Lattice gas on a chain with the infinite-range repulsion 216/r³, altered at short range

Each site of an infinite chain holds at most one classical particle, and every pair at distance r costs V(r) = 216/r³, except that V(1) = 17. Bound the least energy per site, E₀, over all configurations of density θ = 1/5, 5/11, 5/7 or 3/4.

Bounds, including those on the terms of a sum, are rounded outwards (lower ones down, upper ones up). Gaps come from the printed bounds.

Number the particles along the chain. The distance from one to its k-th successor is an integer with mean k/θ. If a potential U is convex, Jensen's inequality says that it costs least when that distance takes only the two nearest integers. Summing over k gives Hubbard's lower bound.

Here V = 17, 27, 8, 27/8, 1.728, 1, … is not convex, as its second difference is −29 at r = 2. The greatest convex U below V differs from it in U(2) = 299/24 and U(3) = 95/12.

Another bound treats distances below R exactly, by a linear program over the frequencies of R-site windows. The positive tail can be dropped, or kept as a convex potential by extending it linearly inwards. For R = 2 the extension is 46 at r = 1, which leaves −29 for the windows. Hubbard's bound on the convex part is then added to theirs.

At θ = 1/5, k = 1 costs at least U(5) = 1.728 per particle. Each further step in k adds 5 to the distances, and all those terms add at least 0.34915. The sum, times θ, gives E₀ ≥ 0.41543. Particles at ⌊k/θ⌋ repeat 10000 and have just these distances, at all of which U = V, so they are a ground state, and the same series, rounded up, gives E₀ ≤ 0.41544.

At θ = 5/11, k = 1 to 5 cost at least (4U(2) + U(3))/5 = 11.55, (3U(4) + 2U(5))/5 = 2.7162, (2U(6) + 3U(7))/5 ≥ 0.77784, (U(8) + 4U(9))/5 ≥ 0.32141 and U(11) ≥ 0.16228 per particle. Each further 5 in k adds 11 to the distances, and all those terms add at least 0.33376. The sum, times θ, gives E₀ ≥ 7.2097. The most even pattern, 10101010100 repeated, has E ≤ 12.5053. Domains that repeat 110011000 on 9/22 and 1100110011000 on 13/22 of the chain do better, with E ≤ 7.3073. So Hubbard's bound leaves a gap of 1.3% of that energy. The table gives the lower bounds from windows, with their gaps.

R | tail dropped | tail kept
2 | 0 (100%) | −0.6766 (109%)
6 | 6.6570 (8.9%) | 7.2699 (0.51%)
8 | 6.8511 (6.2%) | 7.2994 (0.11%)
10 | 7.0874 (3.0%) | 7.3006 (0.092%)

So 7.3006 ≤ E₀ ≤ 7.3073.

At θ = 5/7, k = 1 to 5 cost at least (3U(1) + 2U(2))/5 ≥ 15.1833, (U(2) + 4U(3))/5 = 8.825, (4U(4) + U(5))/5 = 3.0456, (2U(5) + 3U(6))/5 = 1.2912 and U(7) ≥ 0.6297 per particle. Each further 5 in k adds 7 to the distances, and all those terms add at least 1.3033. The sum, times θ, gives E₀ ≥ 21.627. The most even pattern, 1110110 repeated, has E ≤ 27.908. No period of up to 18 sites does better. So Hubbard's bound leaves a gap of 23%.

R | tail dropped | tail kept
2 | 7.285 (74%) | 19.621 (30%)
6 | 26.097 (6.5%) | 27.907 (0.0036%)
8 | 26.939 (3.5%) | 27.907 (0.0036%)
10 | 27.283 (2.2%) | 27.907 (0.0036%)

So 27.907 ≤ E₀ ≤ 27.908, which meet to within rounding.

At θ = 3/4, k = 1 to 3 cost at least (2U(1) + U(2))/3 ≥ 15.486, (U(2) + 2U(3))/3 ≥ 9.430 and U(4) = 3.375 per particle. Each further 3 in k adds 4 to the distances, and all those terms add at least 3.740. The sum, times θ, gives E₀ ≥ 24.023. The most even pattern, 1110 repeated, has E ≤ 31.337. No period of up to 18 sites does better. So Hubbard's bound leaves a gap of 23%.

R | tail dropped | tail kept
2 | 8.500 (73%) | 24.086 (23%)
6 | 29.395 (6.2%) | 31.336 (0.0032%)
8 | 30.210 (3.6%) | 31.336 (0.0032%)
10 | 30.674 (2.1%) | 31.336 (0.0032%)

So 31.336 ≤ E₀ ≤ 31.337, which meet to within rounding.

The linear programs took 0.6 s.